Heat-bath dynamics of the Blume–Emery–Griffiths chain

Each site of an infinite chain has a spin +, 0 or −. A configuration's weight has a factor 1/4 for each bond +− or −+, 2 for each spin 0 and 2 for each spin +. At rate 1 each site is redrawn given all the others. Bound the generator's gap Δ in equilibrium.

All bounds are rounded outwards (lower ones down, upper ones up). The percentage width comes from the printed bounds, as does the percentage after “at least”, which is rounded down.

Minus the generator is H = Σhᵢ, with projectors hᵢ = 1 − (conditional average over site i). In each context, with a dot for that site, the odds of +:0:− are
32:32:1 in +·+
8:8:1 in +·0 0·+
2:8:1 in +·− −·+
2:2:1 in 0·0
1:4:2 in 0·− −·0
1:16:8 in −·−

Path coupling gives Δ ≥ κ if a one-site difference between two copies always heals faster, by κ, than it spreads. The difference heals at rate 1, and spreads at the total variation by which it shifts a neighbour's law. When the site beyond is +, 0, −, that is:
difference | either side | worst total
+/0 | 48/1105, 12/85, 15/77 | 30/77
+/− | 222/715, 39/119, 63/275 | 78/119
0/− | 54/187, 9/35, 18/175 | 108/187
So κ = 1 − 78/119 = 41/119.

H² is H plus anticommutators, and only nearby ones can be negative. They obey {hᵢ,hⱼ} ≥ −c(hᵢ + hⱼ), with c the largest canonical correlation below 1 between the two sites, given the rest. The leading cases, one for each nonzero value:
context | joint weights | c²
+··+ | [[64,64,2], [64,64,8], [2,8,1]] | 0.0193
+··0 | [[32,32,4], [32,32,16], [1,4,2]] | 0.0489
+··− | [[32,128,16], [32,128,64], [1,16,8]] | 0.0589
0··0 | [[8,8,1], [8,8,4], [1,4,2]] | 354025x² − 30069x + 324 = 0, x = 0.0723
0··− | [[8,32,4], [8,32,16], [1,16,8]] | 0.0610
−··− | [[2,8,1], [8,32,16], [1,16,8]] | 0.0318
So c ≤ 0.269: H² ≥ (1 − 2c)H gives Δ ≥ 0.462.

The transfer matrix on +, 0, − is [[8,8,1], [8,8,4], [2,8,4]]/4. From 8x³ − 40x² + 15x + 18 = 0 its top eigenvalue is 4.468, with left vector (1, 1.134, 0.3991) and right (1, 1.134, 0.7983). Unrounded, these give P(++) = 0.172, P(+0) = 0.195, P(+−) = 0.017, P(0+) = 0.195, P(00) = 0.221, P(0−) = 0.078, P(−+) = 0.017, P(−0) = 0.078, P(−−) = 0.027.

Upper bounds. A test function Σₓe^(ikx)uₓ gives Δ ≤ f/S, its Dirichlet form over its variance, per site. Below, [w] is 1 where the string w occurs and 0 elsewhere. For u = spin at k = 0, f sums probability × rate × |change|² over one direction of each move that contributes: +(0→+)+ 0.0769 × 32/65 × 1; +(0→+)0 0.0873 × 8/17 × 1; +(0→+)− 0.0307 × 2/11 × 1; +(−→+)+ 0.00240 × 32/65 × 4; +(−→+)0 0.0109 × 8/17 × 4; +(−→+)− 0.00384 × 2/11 × 4; +(−→0)+ 0.00240 × 32/65 × 1; +(−→0)0 0.0109 × 8/17 × 1; +(−→0)− 0.00384 × 8/11 × 1; 0(0→+)+ 0.0873 × 8/17 × 1; 0(0→+)0 0.0989 × 2/5 × 1; 0(0→+)− 0.0348 × 1/7 × 1; 0(−→+)+ 0.0109 × 8/17 × 4; 0(−→+)0 0.0495 × 2/5 × 4; 0(−→+)− 0.0174 × 1/7 × 4; 0(−→0)+ 0.0109 × 8/17 × 1; 0(−→0)0 0.0495 × 2/5 × 1; 0(−→0)− 0.0174 × 4/7 × 1; −(0→+)+ 0.0307 × 2/11 × 1; −(0→+)0 0.0348 × 1/7 × 1; −(0→+)− 0.0123 × 1/25 × 1; −(−→+)+ 0.00384 × 2/11 × 4; −(−→+)0 0.0174 × 1/7 × 4; −(−→+)− 0.00613 × 1/25 × 4; −(−→0)+ 0.00384 × 8/11 × 1; −(−→0)0 0.0174 × 4/7 × 1; −(−→0)− 0.00613 × 16/25 × 1. S is the Fourier sum of the covariances at all distances, and both come from unrounded values. The best few distinct bounds from each length of string, with k the best multiple of π/2 or π/3 for each u:
u | mean | covariance at distance 0, 1, … | k | S | f | Δ ≤
spin | 0.262 | 0.438, 0.0965, 0.0225 | 0 | 0.689 | 0.393 | 0.571
[+] | 0.384 | 0.237, 0.0245, 0.00888 | 0 | 0.308 | 0.219 | 0.712
[−] | 0.122 | 0.107, 0.0124, 0.00419 | 0 | 0.1427 | 0.09850 | 0.691
[0] − [−] | 0.371 | 0.478, −0.0451, 0.00669 | π | 0.583 | 0.462 | 0.793
[++] | 0.172 | 0.142, 0.0474, 0.00490 | 0 | 0.251 | 0.261 | 1.04
[0−] | 0.0778 | 0.0717, −0.00605, 0.00174 | 0 | 0.0634 | 0.0701 | 1.11
[0+0] | 0.0989 | 0.0892, −0.00979, 0.0100 | π | 0.131 | 0.175 | 1.34
[0−0] | 0.0495 | 0.0470, −0.00245, 0.00251 | π | 0.0575 | 0.0784 | 1.37
Optimizing u on 2, 3, 4, 5 sites (6, 18, 54, 162 parameters, 0.1 s) gives Δ ≤ 0.5613, 0.5591, 0.5590, 0.5590 at k = 0.

Lower bounds. Let εₘ be the least nonzero level of m consecutive terms with the worst fixed boundary. Terms more than 1 apart commute, so their products are ≥ 0, and ‖h‖ ≤ 1. Squaring the block and adding its translates, as Knabe did, then gives Δ ≥ (mεₘ − 1)/(m − 1). Gosset and Mozgunov's weights j(m + 1 − j) on the terms give (35/32)(ε₅ − 1/7) at m = 5. A semidefinite program also finds a γ for which H² − γH splits into positive m-term pieces and positive distant products, so Δ ≥ γ.
m | largest matrix | εₘ ≥ | that boundary | Knabe | Gosset–Mozgunov | unknowns in the program | γ | seconds
2 | 9 | 0.7311 | 0…0 | 0.4622 | 0.4622 | 27 | 0.509 | 0.05
3 | 27 | 0.6561 | 0…0 | 0.484 | 0.494 | 324 | 0.5563 | 0.1
4 | 81 | 0.6228 | 0…0 | 0.497 | 0.503 | – | not run | 0.03
5 | 243 | 0.6045 | 0…0 | 0.505 | 0.504 | – | not run | 0.3

So 0.5563 ≤ Δ ≤ 0.5590, a width of 0.48% of the upper bound. The level ε₅ exceeds Δ by at least 8.1%.